An electron in an orthorhombic nanocrystal with 16 facets

In nm, the crystal is cut out by x ≤ 3, z ≤ 4, x + z ≤ 6 and x + y + z ≤ 8, with their images under all sign changes. Bound the lowest eigenvalue λ of the continuum −∇² with hard walls, and the confinement energy 38.1λ/m meV for an effective mass of m = 0.067 electron masses.

Bounds are rounded outwards (lower ones down, upper ones up). Gaps, percentages and energies in meV come from the printed bounds.

facet | copies | corners | area | distance from (0, 0, 0) | copies×area/distance
x = 3 | 2 | (3, −2, −3), (3, 2, −3), (3, 5, 0), (3, 2, 3), (3, −2, 3), (3, −5, 0) | 42 | 3 | 28
z = 4 | 2 | (−2, −2, 4), (0, −4, 4), (2, −2, 4), (2, 2, 4), (0, 4, 4), (−2, 2, 4) | 24 | 4 | 12
x + z = 6 | 4 | (3, −2, 3), (3, 2, 3), (2, 2, 4), (2, −2, 4) | 4√2 | 3√2 | 16/3
x + y + z = 8 | 8 | (3, 5, 0), (0, 8, 0), (0, 4, 4), (2, 2, 4), (3, 2, 3) | 23√3/2 | 8√3/3 | 69/2

The volume is 84 + 64 + 32 + 736/3 = 1276/3, and a ball of that volume has a lower level (Faber–Krahn), so λ ≥ 0.4534. A trial state that is constant on scaled copies of the surface gives λ ≤ π²Σ(area/distance)/(3×volume) ≈ π²×79.833/(3×425.33), at most 0.6175.

The section at height z or −z has the area S = 78 − 12z for 0 ≤ z ≤ 3 and 120 − 32z + 2z² for 3 ≤ z ≤ 4. By Faber–Krahn in the plane it costs at least V = (2.4048255…)²π/S, so the lowest level of −f″ + Vf is a lower bound. With each slab's least V, integrate −f″ + Vf = 0.437f downwards from f(4) = 0:

down to z | largest S | V ≥ | −f′/f
3.75 | 28.13 | 0.645 | 4.02
3.5 | 32.50 | 0.559 | 2.02
3.25 | 37.13 | 0.489 | 1.35
3 | 42.00 | 0.432 | 1.01
2.75 | 45.00 | 0.403 | 0.799
2.5 | 48.00 | 0.378 | 0.654
2.25 | 51.00 | 0.356 | 0.544
2 | 54.00 | 0.336 | 0.457
1.75 | 57.00 | 0.318 | 0.383
1.5 | 60.00 | 0.302 | 0.319
1.25 | 63.00 | 0.288 | 0.260
1 | 66.00 | 0.275 | 0.206
0.75 | 69.00 | 0.263 | 0.155
0.5 | 72.00 | 0.252 | 0.104
0.25 | 75.00 | 0.242 | 0.054
0 | 78.00 | 0.232 | 0.0023

With no node and f still growing at the middle, λ ≥ 0.437. Among states even under x → −x, y → −y and z → −z, Liu's Crouzeix–Raviart bound (9102 faces) puts the first two levels above 0.509 and 1.09. Given the second, Lehmann–Goerisch turns each Ritz upper bound into a lower one, here with polynomials on 76 tetrahedra:

degree | functions | lower | upper | gap/upper | time
2 | 108 | 0.532 | 0.545 | 2.4% | 20 ms
3 | 355 | 0.53809 | 0.53855 | 0.085% | 40 ms
4 | 832 | 0.538282 | 0.538381 | 0.018% | 0.1 s
6 | 2780 | 0.538330 | 0.538345 | 0.0028% | 0.5 s

With 0.538330 ≤ λ ≤ 0.538345, the energy is 306.124 to 306.134 meV, of which Faber–Krahn proves 84% and the slices 81%. The lowest level that is odd under x → −x lies in [1.39304, 1.39378], by the same method, so it is 486.02 to 486.46 meV higher. The lowest level that is odd under y → −y lies in [0.82934, 0.82953], by the same method, so it is 165.47 to 165.60 meV higher. The lowest level that is odd under z → −z lies in [1.04679, 1.04721], by the same method, so it is 289.13 to 289.38 meV higher.